Closing an energy window from both sides: 6 electrons in 6 orbitals of the molecule [BeH][SeH] with its Be–Se–H4 angle at 125°

The molecule BeH₂Se (SMILES [BeH][SeH]), with its Be–Se–H4 angle set to 125°. Bond lengths in Å: Be–Se 1.99; Be–H3 1.27. We keep 6 electrons in 6 localized RHF/def2-SVP orbitals, and freeze the other 34. Filled in the mean field: 1 = σ(Be–Se), 2 = sp(Se), 3 = σ(Be–H3). Empty: 4 = p(Be), 5 = σ*(Be–Se), 6 = σ*(Be–H3).

H = Σ h_pq E_pq + ½ Σ (pq|rs)(E_pq E_rs − δ_qr E_ps), where E_pq = a_p†a_q + b_p†b_q, and a and b annihilate up and down electrons. Our bounds are for this finite model, defined by these rounded integrals, with h_pq = h_qp, (pq|rs) = (qp|rs) = (rs|pq) and all others zero. Repulsion integrals under 8 were replaced by their mean field. All energies are in millihartree.
h11 = −2365, h22 = −2029, h33 = −1860, h44 = −1531, h55 = −1514, h66 = −1156, h12 = −220, h13 = −6, h14 = 18, h15 = 96, h16 = 23, h23 = 3, h24 = −16, h25 = 98, h26 = −27, h34 = 18, h35 = −24, h36 = 22, h45 = 2, h46 = 37, h56 = −79
(11|11) = 539, (11|22) = 345, (11|33) = 233, (11|44) = 305, (11|55) = 416, (11|66) = 254, (22|22) = 501, (22|33) = 165, (22|44) = 217, (22|55) = 311, (22|66) = 175, (33|33) = 574, (33|44) = 335, (33|55) = 257, (33|66) = 526, (44|44) = 370, (44|55) = 310, (44|66) = 333, (55|55) = 370, (55|66) = 270, (66|66) = 521
(12|12) = 22, (14|14) = 15, (15|15) = 72, (24|24) = 16, (25|25) = 26, (34|34) = 31, (35|35) = 9, (36|36) = 121, (45|45) = 33, (46|46) = 29, (56|56) = 11
(11|12) = 9, (11|13) = −12, (11|14) = −9, (11|15) = −46, (11|16) = −23, (11|25) = −42, (11|26) = 13, (11|35) = 17, (11|36) = 28, (11|46) = −15, (11|56) = −28, (22|12) = 34, (22|15) = −65, (22|24) = 56, (22|25) = 11, (22|34) = −9, (22|35) = 13, (22|36) = 14, (22|46) = −15, (22|56) = −16, (33|15) = 40, (33|24) = −20, (33|25) = −21, (33|35) = −36, (33|36) = −106, (33|45) = −22, (33|56) = 22, (44|15) = 44, (44|24) = −23, (44|25) = −30, (44|36) = 29, (55|16) = −14, (55|25) = −29, (55|26) = 8, (55|35) = 11, (55|36) = 27, (55|46) = −11, (55|56) = −18, (66|15) = 41, (66|24) = −20, (66|25) = −24, (66|35) = −28, (66|36) = −111, (66|45) = −15, (66|56) = 18
(12|15) = −17, (12|24) = 9, (12|45) = −13, (14|34) = 12, (14|45) = 20, (14|46) = 11, (15|24) = −20, (24|25) = 8, (34|45) = 17, (34|46) = 26, (35|36) = 17, (36|56) = −12, (45|46) = 15, (45|56) = −9

We want a narrow window on the energy E of the lowest singlet. Is the lower bound or the trial state more at fault? The variational 2-RDM (two-electron reduced density matrix) lower bound, or bootstrap, is a semidefinite program. Its unknowns are the one- and two-body moments (expectation values), and it minimizes ⟨H⟩ under conditions that the true state meets. The moments that it finds, the minimizer, need not be those of any state. They can be taken real, and averaged over spin rotations. We start with the sum rules ⟨N⟩ = 6, ⟨E_pq N⟩ = 6⟨E_pq⟩ and ⟨S²⟩ = 0, and with ⟨O†O⟩ ≥ 0 for every O that removes two electrons (the P condition), adds two (Q) or moves one (G). At each step we try further conditions, going on to larger ones, up to a limit, if none gains much. We shortlist them by their results, and from that list keep the cheapest that gains at least two thirds as much as the best. We then try some larger trial states, and take the smallest that would gain more than that condition did. As if full CI were out of reach, we allow at most 148 coefficients.

For orbital 1, say, α1 = a1†a1, β1 = b1†b1, α1′ = 1 − α1, n1 = E11, m1 = 2 − n1, S1 is its spin, and z1 projects on zero occupation. A configuration lists the number of electrons in each orbital. The upper bound comes from a cheap configuration-interaction (CI) trial state, here CI in the configurations 222000, 220002, 022020, 112110, 220200 and 202020, at −7981.813. Its main configurations, with their weights rounded down, are 222000 98.9%, 220002 0.63%, 022020 0.22%, 220200 0.09%, 112110 0.09%, 202020 0.03%. We start from the minimizer's likeliest configuration, and add others, now and later, in order of their gains in perturbation theory. Numbers are computed in floating point unless they are called proved. Proved bounds are rounded outwards. Unproved energies and gains can be off by 1 in their last digit, as we round them so that they add up. Working uses the printed numbers, an expectation value given without working uses the unrounded moments, and a 0 may be a small number rounded.

Step 1. P, Q and G give −7986.042, which leaves a gap of 4.229. We show a few of the moments, rounded, in units of 10⁻⁴. We mostly pick ones that differ a lot from the trial state's, or that a test below depends on.
moment | meaning | trial state | minimizer
m2 | holes in sp(Se) | 15 | 63
n4 | electrons in p(Be) | 29 | 86
z3 | σ(Be–H3) empty | 74 | 96
m3n4 | holes in σ(Be–H3) times electrons in p(Be) | 40 | 114
m3n6 | holes in σ(Be–H3) times electrons in σ*(Be–H3) | 255 | 318
E21 | an electron from σ(Be–Se) to sp(Se) | 0 | 41
E41E43 | electrons from σ(Be–Se) to p(Be) and from σ(Be–H3) to p(Be) | 0 | −543
Against the trial state, the minimizer changes the terms of H that move no electrons by +8.60. Among the others, it saves most on moving an electron from σ(Be–Se) to sp(Se) (−1.61), then an electron from σ*(Be–Se) to σ*(Be–H3) (−1.55), then two electrons from σ(Be–H3) to σ*(Be–Se) and σ*(Be–H3) (−1.53).
With K = n4 + n5 + n6 electrons excited, ⟨K(K − 1)⟩/⟨K⟩ would be 1 for double excitations alone. It is 1.00 in the trial state and 1.64 in the minimizer, whose excitations come in larger bunches.

Erdahl's T1 condition is ⟨O†O + OO†⟩ ≥ 0 for any sum O of products of three annihilators. The three-body terms cancel. T2 is like T1, but for products of a creator followed by two annihilators. The negative eigenvalues of the whole T1 matrix, over spin orbitals, add up to −385 in those units, with most weight on products of the orbitals 346 (13%), 234 (9%), 156 (9%) and 125 (8%). Those of T2 add up to −1745, led by 6†34 (4%), 5†14 (4%), 4†15 (3%) and 3†34 (3%).

To find the numbered tests, we scan thousands of simple inequalities at the minimizer, and pick a few that it breaks, favouring short ones with a large estimated gain.

(1) This tests the amplitude for moving two electrons from σ(Be–Se) and σ(Be–H3) to p(Be) with the T2 operators u = b3†a3b4, v = b1†a1b4 and w = a4†a1a3, writing (u,v) for ⟨u†v + vu†⟩.
(u,u) = ⟨α3β3′β4 + α3′β3β4′⟩ = ⟨½ m3 − z3 − ⅔ S3·S4⟩ = ½(196) − 96 − ⅔(1) ≈ 1.3
(v,v) = ⟨α1β1′β4 + α1′β1β4′⟩ = ⟨½ m1 − z1 − ⅔ S1·S4⟩ = ½(96) − 34 − ⅔(1) ≈ 13.3
(w,w) = ⟨α1α3α4′ + α1′α3′α4⟩ = ⟨1 − ½ m1 − ½ m3 − ½ n4 + ¼ m1m3 + ¼ m1n4 + ¼ m3n4 + ⅓ S1·S3 − ⅓ S1·S4 − ⅓ S3·S4⟩ = 10000 − ½(96) − ½(196) − ½(86) + ¼(76) + ¼(78) + ¼(114) + ⅓(−1) − ⅓(1) − ⅓(1) = 9877
(u,v) = ⟨−a1†b3†b1a3⟩ = ⟨⅔ S1·S3⟩ = ⅔(−1) ≈ −0.7
(u,w) = ⟨−a4†b4†b3a1⟩ = ⟨−½ E41E43⟩ = −½(−543) = 271.5
(v,w) = ⟨a4†b4†b1a3⟩ = ⟨½ E41E43⟩ = ½(−543) = −271.5
For O = 20u − 8v − w, (O,O) = 400(1.3) + 64(13.3) + 9877 − 320(−0.7) − 40(271.5) + 16(−271.5) ≈ −3732, which is impossible. The trial state gives 10179.

(2) This tests the amplitude for moving an electron from σ*(Be–Se) to σ*(Be–H3) with the T1 operators u = a3b4a6 and v = a3b4a5.
(u,u) = ⟨α3β4α6 + α3′β4′α6′⟩ = ⟨½ m3 − ¼ m3n4 − ¼ m3n6 + ¼ n4n6 − ⅓ S3·S4 + ⅓ S3·S6 − ⅓ S4·S6⟩ = ½(196) − ¼(114) − ¼(318) + ¼(42) − ⅓(1) + ⅓(0) − ⅓(0) ≈ 0.2
(v,v) = ⟨α3β4α5 + α3′β4′α5′⟩ = ⟨½ m3 − ¼ m3n4 − ¼ m3n5 + ¼ n4n5 − ⅓ S3·S4 + ⅓ S3·S5 − ⅓ S4·S5⟩ = ½(196) − ¼(114) − ¼(77) + ¼(77) − ⅓(1) + ⅓(0) − ⅓(−4) = 70.5
(u,v) = ⟨−a6†a5α3′ + a6†a5β4⟩ = ⟨−⅙ E65m3 + ⅓ E65n4 − ⅙ E63E35 + ⅙ E45E64⟩ = −⅙(96) + ⅓(19) − ⅙(47) + ⅙(−12) = −19.5
For O = 4u + v, (O,O) = 16(0.2) + 70.5 + 8(−19.5) ≈ −82, which is impossible. The trial state gives 66. Mixing in 82/148 ≈ 55% of the trial state would repair it, so alone it can close at most that much of the gap.

Braces limit O to some orbitals. Three sets in braces give the orbitals for each of O's three factors. Doublet or quartet limits O to that spin.
A condition's cost is its number of Lagrange multipliers: one for an equation or inequality, and r(r + 1)/2 for each spin block with r rows, which makes 2034 for P, Q and G. Its least eigenvalue is that of its matrix at the current minimizer, in the moments' units, with a row for each distinct product of operators. Its gain is the rise in the bound when we add it and solve again.
To search for good orbitals for a type of condition, we estimate the gains of many choices, solve with up to three of the most promising, and list the best. Other candidates may just take the orbitals of a numbered test. In all we solve with 12 conditions, and list 6.
condition | cost | least eigenvalue | gain
(2) alone | 1 | – | 0.083
T1 on {4}{3,6}{1,3,5,6} | 93 | −7.7 | 0.249
(1) for every choice of orbitals | 120 | – | 0.068
T2 on {1,3,4,5}†{3}{1,4} | 172 | −10 | 0.179
T1 on {3,4,5,6} | 220 | −10 | 0.325
doublet T1 on {1,3}{2,4}{2,3,4,5,6} | 465 | −9.6 | 0.293
We keep T1 on {4}{3,6}{1,3,5,6}, and the gap falls to 3.980.

We can also lower the upper bound. The trial state has 7 coefficients, one for each spin-adapted configuration, and we try some with more.
trial state | coefficients | fall in energy
the same CI with 220011, 121200, 112020 and 202110 added | 11 | 1.994
CISD (up to two electrons moved from 222000) | 55 | 2.838
multireference CISD (up to two electrons moved from 222000, 220002 or 022020) | 112 | 2.999
CISDT (up to three electrons moved from 222000) | 120 | 2.922
We move to the same CI with 220011, 121200, 112020 and 202110 added, at −7983.807, and the gap falls to 1.986.

Step 2.
moment | meaning | trial state | minimizer
m2 | holes in sp(Se) | 26 | 60
n4 | electrons in p(Be) | 37 | 80
m1n5 | holes in σ(Be–Se) times electrons in σ*(Be–Se) | 116 | 148
E21 | an electron from σ(Be–Se) to sp(Se) | 20 | 39
E41E43 | electrons from σ(Be–Se) to p(Be) and from σ(Be–H3) to p(Be) | −270 | −511
⟨K(K − 1)⟩/⟨K⟩ is 1.54, against 1.00 in the trial state.

The negative eigenvalues of T1 add up to −302, led by 156 (11%), 234 (10%), 346 (7%) and 334 (6%). Those of T2 add up to −1466, led by 6†34 (4%), 5†14 (4%), 3†15 (3%) and 5†34 (3%).

(3) This tests the amplitude for moving an electron from σ(Be–Se) to σ(Be–H3) with the T1 operators u = a1a5a6, v = a3a5a6 and w = a1a4a6.
(u,u) = ⟨α1α5α6 + α1′α5′α6′⟩ = ⟨½ m1 − ¼ m1n5 − ¼ m1n6 + ¼ n5n6 + ⅓ S1·S5 + ⅓ S1·S6 + ⅓ S5·S6⟩ = ½(89) − ¼(148) − ¼(28) + ¼(25) + ⅓(−12) + ⅓(−1) + ⅓(−7) ≈ 0.1
(v,v) = ⟨α3α5α6 + α3′α5′α6′⟩ = ⟨½ m3 − ¼ m3n5 − ¼ m3n6 + ¼ n5n6 + ⅓ S3·S5 + ⅓ S3·S6 + ⅓ S5·S6⟩ = ½(201) − ¼(75) − ¼(316) + ¼(25) + ⅓(−2) + ⅓(0) + ⅓(−7) = 6
(w,w) = ⟨α1α4α6 + α1′α4′α6′⟩ = ⟨½ m1 − ¼ m1n4 − ¼ m1n6 + ¼ n4n6 + ⅓ S1·S4 + ⅓ S1·S6 + ⅓ S4·S6⟩ = ½(89) − ¼(74) − ¼(28) + ¼(34) + ⅓(2) + ⅓(−1) + ⅓(0) ≈ 27.8
(u,v) = ⟨−a3†a1 + a3†a1α5 + a3†a1α6⟩ = ⟨−½ E31 + ⅙ E31n5 + ⅙ E31n6 − ⅙ E51E35 − ⅙ E61E36⟩ = −½(−5) + ⅙(4) + ⅙(10) − ⅙(−5) − ⅙(−7) ≈ 6.8
(u,w) = ⟨−a5†a4α1′ + a5†a4α6⟩ = ⟨−⅙ E54m1 + ⅙ E54n6 − ⅙ E51E14 − ⅙ E64E56⟩ = −⅙(29) + ⅙(−1) − ⅙(12) − ⅙(5) ≈ −7.8
(v,w) = ⟨a3†a5†a4a1⟩ = ⟨⅙ E31E54 − ⅙ E51E34⟩ = ⅙(−1) − ⅙(8) = −1.5
For O = 5u − 3v + w, (O,O) = 25(0.1) + 9(6) + 27.8 − 30(6.8) + 10(−7.8) − 6(−1.5) ≈ −189, which is impossible. The trial state gives 49. So alone it can close at most 189/238 ≈ 79% of the gap.

(4) This tests the amplitude for moving two electrons from σ(Be–Se) and σ(Be–H3) to p(Be) with the T2 operators u = b3†a3a4, v = b1†a1a4 and w = b4†a1a3.
(u,u) = ⟨α3β3′α4 + α3′β3α4′⟩ = ⟨½ m3 − z3 + ⅔ S3·S4⟩ = ½(201) − 96 + ⅔(−1) ≈ 3.8
(v,v) = ⟨α1β1′α4 + α1′β1α4′⟩ = ⟨½ m1 − z1 + ⅔ S1·S4⟩ = ½(89) − 33 + ⅔(2) ≈ 12.8
(w,w) = ⟨α1α3β4′ + α1′α3′β4⟩ = ⟨1 − ½ m1 − ½ m3 − ½ n4 + ¼ m1m3 + ¼ m1n4 + ¼ m3n4 + ⅓ S1·S3 + ⅓ S1·S4 + ⅓ S3·S4⟩ = 10000 − ½(89) − ½(201) − ½(80) + ¼(66) + ¼(74) + ¼(98) + ⅓(−1) + ⅓(2) + ⅓(−1) = 9874.5
(u,v) = ⟨−a1†b3†b1a3⟩ = ⟨⅔ S1·S3⟩ = ⅔(−1) ≈ −0.7
(u,w) = ⟨a4†b4†b3a1⟩ = ⟨½ E41E43⟩ = ½(−511) = −255.5
(v,w) = ⟨−a4†b4†b1a3⟩ = ⟨−½ E41E43⟩ = −½(−511) = 255.5
For O = 20u − 9v + w, (O,O) = 400(3.8) + 81(12.8) + 9874.5 − 360(−0.7) + 40(−255.5) − 18(255.5) ≈ −2136, which is impossible. The trial state gives 4182.

T2′ extends T2 by letting each of its two squares add its own single annihilators, on any of the same orbitals, to O.
We solve with 16 conditions, and list 8.
condition | cost | least eigenvalue | gain
(3) alone | 1 | – | 0.028
(3) with any coefficients | 6 | −5.3 | 0.029
(4) with any coefficients | 6 | −5.6 | 0.053
T1 on {3,4,5,6} | 220 | −8.6 | 0.105
T2′ on {3,4}†{3,4}{1,3,4} | 274 | −8.9 | 0.039
T2 on {1,3,4}†{1,3}{3,4} | 276 | −7.2 | 0.061
T2 on {1,3,4} | 423 | −10 | 0.066
doublet T1 on {1,2,3}{2,3,4}{2,4,5,6} | 990 | −9.7 | 0.327
We keep doublet T1 on {1,2,3}{2,3,4}{2,4,5,6}, and the gap falls to 1.659.

trial state | coefficients | fall in energy
the same CI with 202200, 220020, 022200 and 022110 added | 15 | 0.504
the same CI with 202200, 220020, 022200, 022110, 212100, 020022, 022011 and 221010 added | 19 | 0.704
CI with no singly occupied orbital (DOCI) | 20 | −2.771
CISD (up to two electrons moved from 222000) | 55 | 0.844
We move to the same CI with 202200, 220020, 022200 and 022110 added, at −7984.311, and the gap falls to 1.155.

Step 3.
moment | meaning | trial state | minimizer
m1m3 | holes in σ(Be–Se) times holes in σ(Be–H3) | 4 | 70
m2n4 | holes in sp(Se) times electrons in p(Be) | 20 | 49
m3n4 | holes in σ(Be–H3) times electrons in p(Be) | 42 | 88
m3n5 | holes in σ(Be–H3) times electrons in σ*(Be–Se) | 23 | 84
E21 | an electron from σ(Be–Se) to sp(Se) | 23 | 38
Against the trial state, the minimizer changes the terms of H that move no electrons by +3.38. Among the others, it saves most on moving an electron from σ(Be–Se) to sp(Se) (−0.59), then a pair from σ(Be–Se) to σ*(Be–Se) (−0.49), then two electrons from σ(Be–Se) and sp(Se) to p(Be) and σ*(Be–Se) (−0.46).
⟨K(K − 1)⟩/⟨K⟩ is 1.48, against 1.00 in the trial state.

The negative eigenvalues of T1 add up to −136, led by 156 (14%), 334 (9%), 234 (9%) and 125 (5%). Those of T2 add up to −808, led by 5†14 (5%), 3†15 (4%), 6†34 (3%) and 5†34 (3%).

(5) This tests the amplitude for moving an electron from σ(Be–Se) to σ(Be–H3) with the T1 operators u = a2a3a4, v = a1a2a4 and w = a2a3a6.
(u,u) = ⟨α2α3α4 + α2′α3′α4′⟩ = ⟨½ n4 + ¼ m2m3 − ¼ m2n4 − ¼ m3n4 + ⅓ S2·S3 + ⅓ S2·S4 + ⅓ S3·S4⟩ = ½(73) + ¼(21) − ¼(49) − ¼(88) + ⅓(−5) + ⅓(−13) + ⅓(−1) ≈ 1.2
(v,v) = ⟨α1α2α4 + α1′α2′α4′⟩ = ⟨½ n4 + ¼ m1m2 − ¼ m1n4 − ¼ m2n4 + ⅓ S1·S2 + ⅓ S1·S4 + ⅓ S2·S4⟩ = ½(73) + ¼(22) − ¼(66) − ¼(49) + ⅓(−6) + ⅓(2) + ⅓(−13) ≈ 7.6
(w,w) = ⟨α2α3α6 + α2′α3′α6′⟩ = ⟨½ n6 + ¼ m2m3 − ¼ m2n6 − ¼ m3n6 + ⅓ S2·S3 + ⅓ S2·S6 + ⅓ S3·S6⟩ = ½(158) + ¼(21) − ¼(13) − ¼(314) + ⅓(−5) + ⅓(−1) + ⅓(0) = 0.5
(u,v) = ⟨a3†a1α2′ − a3†a1α4⟩ = ⟨⅙ E31m2 − ⅙ E31n4 + ⅙ E32E21 + ⅙ E41E34⟩ = ⅙(2) − ⅙(−18) + ⅙(0) + ⅙(9) ≈ 4.8
(u,w) = ⟨a6†a4 − a6†a4α2′ − a6†a4α3′⟩ = ⟨½ E64 − ⅙ E64m2 − ⅙ E64m3 − ⅙ E62E24 − ⅙ E63E34⟩ = ½(12) − ⅙(0) − ⅙(18) − ⅙(1) − ⅙(8) = 1.5
(v,w) = ⟨−a3†a6†a4a1⟩ = ⟨−⅙ E31E64 + ⅙ E61E34⟩ = −⅙(−2) + ⅙(1) = 0.5
For O = 2u − v − w, (O,O) = 4(1.2) + 7.6 + 0.5 − 4(4.8) − 4(1.5) + 2(0.5) = −11.3, which is impossible. The trial state gives 2.1. So alone it can close at most 11.3/13.4 ≈ 84% of the gap.

We solve with 17 conditions, and list 8.
condition | cost | least eigenvalue | gain
(5) alone | 1 | – | 0.007
T1 on {3,4,5,6} | 220 | −4.9 | 0.064
T2′ on {3,6}†{1,2}{3,5} | 387 | −3.2 | 0.022
T2 on {1,3,4} | 423 | −3.1 | 0.006
T1 on {1,3,4,5,6} | 875 | −7.8 | 0.163
T2 on {1,3,6}†{1,3,6}{3,5,6} | 1074 | −5.7 | 0.081
all of T1 | 2695 | −10 | 0.402
T2 on {1,3,4,5,6}†{1,3,5}{3,4,5} | 2950 | −6.7 | 0.097
We keep all of T1, and the gap falls to 0.753.

trial state | coefficients | fall in energy
the same CI with 212100 and 020022 added | 17 | 0.142
the same CI with 212100, 020022, 112200, 221010, 022011, 110112, 220101 and 012120 added | 24 | 0.309
CI with a fixed number of electrons in each group of orbitals (2 in {1,5}, 2 in {2,4}, 2 in {3,6}) | 37 | −3.488
multireference CISD (up to two electrons moved from 222000, 220002 or 022020) | 112 | 0.501
We move to multireference CISD (up to two electrons moved from 222000, 220002 or 022020), at −7984.812, and the gap falls to 0.252.

We stop here, as the gap is under 0.3.

These three additions cost 3778. Leaving out each addition in turn would lose 0.000, 0.000 and 0.402. So doublet T1 on {1,2,3}{2,3,4}{2,4,5,6}, for one, could now be dropped. For comparison, with the last trial state, P, Q and G would leave 0.048 with all of T2′ at a cost of 30201.

For the conditions that we kept, the Lagrange multipliers write H as a constant plus terms with nonnegative expectation values (a sum-of-squares certificate, too long to print). Rounding them and the trial state, checking in exact arithmetic and rounding the result outwards proves −7985.064 ≤ E ≤ −7984.811.
Evaluating the certificate in the trial state shows where the remaining gap is, rounded so as to add up: 0.013 in P, 0.044 in Q, 0.060 in G and 0.135 in all of T1. The other conditions have under 0.001 each. Full CI, which is affordable here, gives −7984.853, so 0.041 of the gap is the trial state's own error.